Pairing of 24 active spin-½ fermions in an evenly spaced ladder of 10-fold levels: quasi-spin bounds

The model keeps five levels at ε = 0, 1, 2, 3, 4 (in model units), with room for 5, 5, 5, 5, 5 time-reversed pairs. Of the 24 spin-½ fermions, one in level 3 and one in level 4 stay unpaired (seniority 2), and their fixed energy 5 is left out. With p_j pairs in level j, and S₊ = Σ S_j₊ creating a pair in any state,
H = 2 p₂ + 4 p₃ + 6 p₄ + 8 p₅ − G S₊S₋, G = 0.8.
Bound the lowest energy E in this sector.

Bounds are rounded outwards (lower ones down, upper ones up), and the terms that go into them to the safe side. Gaps come from the printed numbers, unless stated otherwise.

Blocking leaves Ω = 5, 5, 4, 4, 5 places for 11 pairs. The levels are quasi-spins 5/2, 5/2, 2, 2, 5/2, with S_j₊S_j₋ = p_j(Ω_j − p_j + 1). The Fermi sea p = (5, 5, 1, 0, 0) gives E ≤ 14 − 0.8·(5·1 + 5·1 + 1·4) = 2.8. The total quasi-spin is ≤ 23/2, so its Casimir gives S₊S₋ ≤ 11·13 = 143 and E ≥ 14 − 0.8·143 = −100.4. The state φ that attains 143 fills each level to 11/23, and has energy (11/23)·90 − 114.4 ≤ −71.3.

Cauchy–Schwarz. With weights w = 0.22, 0.21, 0.18, 0.18, 0.21 of sum 1, S₊S₋ ≤ Σ S_j₊S_j₋/w_j, so H ≥ Σ f_j(p_j) with convex f_j:
f₁ = −(0.8/0.22) p(6 − p), increments −18.2, −10.9, −3.6, 3.6, 10.9
f₂ = 2 p − (0.8/0.21) p(6 − p), increments −17.0, −9.4, −1.8, 5.8, 13.4
f₃ = 4 p − (0.8/0.18) p(5 − p), increments −13.8, −4.9, 4.0, 12.9
f₄ = 6 p − (0.8/0.18) p(5 − p), increments −11.8, −2.9, 6.0, 14.9
f₅ = 8 p − (0.8/0.21) p(6 − p), increments −11.0, −3.4, 4.2, 11.8, 19.4
The 11 smallest increments end at −2.9 (next: −1.8) and give p = (3, 2, 2, 2, 2), so E ≥ −32.73 − 26.48 − 18.67 − 14.67 − 14.48 ≥ −107.1.

Pair vibrations (RPA). Close the lowest two levels, with ten pairs and energy 10. Let b = S_j₋/√Ω_j above and S_j₊/√Ω_j below. Then b†b is at most the number of excitations and [b, b†] ≤ 1, so Bogoliubov's sum of squares for true bosons, if stable, still bounds H from below. Give the bosons the coupling 0.076, and bound the other 0.724 of G by the Casimir. The modes solve
5/z + 5/(z − 2) + 4/(4 − z) + 4/(6 − z) + 5/(8 − z) = 1/0.076.
At z = 3.18 the left side is at most 1.573 + 4.238 + 4.879 + 1.419 + 1.038 < 1/0.076, so this chemical potential is stable, and the roots below that are ≤ 0.37 and 2.92. Their shifts from the closed levels give the zero-point energy, and the extra pair counts at the chemical potential, so E ≥ 10 + 3.18 − (0.37 − 0) − (2.92 − 2) − 0.724·143 ≥ −91.7.

Barta. No off-diagonal element of H is positive, so E is at least the least local energy Hψ/ψ of any ψ > 0. With the amplitude Π x_j^p_j on each placement of the 11 pairs, Hψ/ψ = Σ 2ε_j p_j − G[11 + (Σ p_j/x_j)(Σ (Ω_j − p_j) x_j)]. For x = 1, 0.9, 0.8, 0.72, 0.66, the five lowest of the 578 fillings p and the highest are
(5, 5, 1, 0, 0): 14 − 0.8·(11 + 11.806·8.58) ≥ −75.84
(5, 4, 2, 0, 0): 16 − 0.8·(11 + 11.945·8.68) ≥ −75.75
(5, 3, 3, 0, 0): 18 − 0.8·(11 + 12.084·8.78) ≥ −75.68
(5, 2, 4, 0, 0): 20 − 0.8·(11 + 12.2223·8.88) ≥ −75.63
(0, 0, 2, 4, 5): 72 − 0.8·(11 + 15.6314·11.1) ≥ −75.61
(2, 4, 0, 0, 5): 48 − 0.8·(11 + 14.0203·9.98) ≥ −72.74
So E ≥ −75.84.

Two-level pieces. Write H as a sum of four pieces, each with one step of the spectrum and a share of G, so that E is at least the sum of their minima. With q pairs above level k, a piece is tridiagonal in q, for two quasi-spins that Perron–Frobenius makes maximal.
k | piece | quasi-spins | q | lowest ≥
1 | 2 q − 0.184 S₊S₋ | 5/2, 9 | 6 to 11 | −10.06
2 | 2 q − 0.224 S₊S₋ | 5, 13/2 | 1 to 11 | −20.75
3 | 2 q − 0.216 S₊S₋ | 7, 9/2 | 0 to 9 | −23.43
4 | 2 q − 0.176 S₊S₋ | 9, 5/2 | 0 to 5 | −21.36
Piece 1 has diagonal (−3.272, −2.928, −1.848, −0.032, 2.52, 5.808) and off-diagonal −0.184·(√420, √704, √810, √720, √440). Shifted by 10.06, its pivots are 6.79, 5.04, 3.48, 2.15, 1.23, 3.8 > 0.
Piece 4 has diagonal (−15.488, −14.72, −13.248, −11.072, −8.192, −4.608) and off-diagonal −0.176·(√440, √720, √810, √704, √420). Shifted by 21.36, its pivots are 5.87, 4.32, 2.95, 1.78, 0.896, 2.2 > 0.
Summing all four, E ≥ −75.60.

The projected BCS state (S₁₊ + 0.9 S₂₊ + 0.8 S₃₊ + 0.72 S₄₊ + 0.65 S₅₊)¹¹|blocked⟩/11! has a squared norm of about 16993, the t¹¹ coefficient of (1 + t)⁵ (1 + 0.81 t)⁵ (1 + 0.64 t)⁴ (1 + 0.5184 t)⁴ (1 + 0.4225 t)⁵. It has ⟨p⟩ ≈ 2.94, 2.67, 1.89, 1.67, 1.83 and, from unrounded values, Σ 2ε_j⟨p_j⟩ ≤ 37.584 and ⟨S₊S₋⟩ ≥ 139.6265, so E ≤ 37.584 − 0.8·139.6265 ≤ −74.117. Barta's least and greatest local energies Hψ/ψ for a converged ψ > 0 (578 components, 30 ms) give −74.120 ≤ E ≤ −74.119, with ⟨p⟩ ≈ 2.94, 2.66, 1.90, 1.67, 1.82. That upper bound is a gain of 76.919 on the sea, of which this projected state misses 0.0026%.

The column G = 0.8 gives the gap from each lower bound above to −74.119, as a share of that gain. The other two use their own gains, and retuned, unrounded bounds.
method | G = 0.2 | G = 0.8 | G = 3.2 | time
Casimir | 264% | 34% | 7.4% | <1 ms
Cauchy–Schwarz | 105% | 43% | 35% | 40 ms
bosons | 140% | 23% | 5.1% | 0.1 s
Barta | 45% | 2.2% | 0.11% | 30 ms
two-level pieces | 52% | 1.9% | 0.097% | 40 ms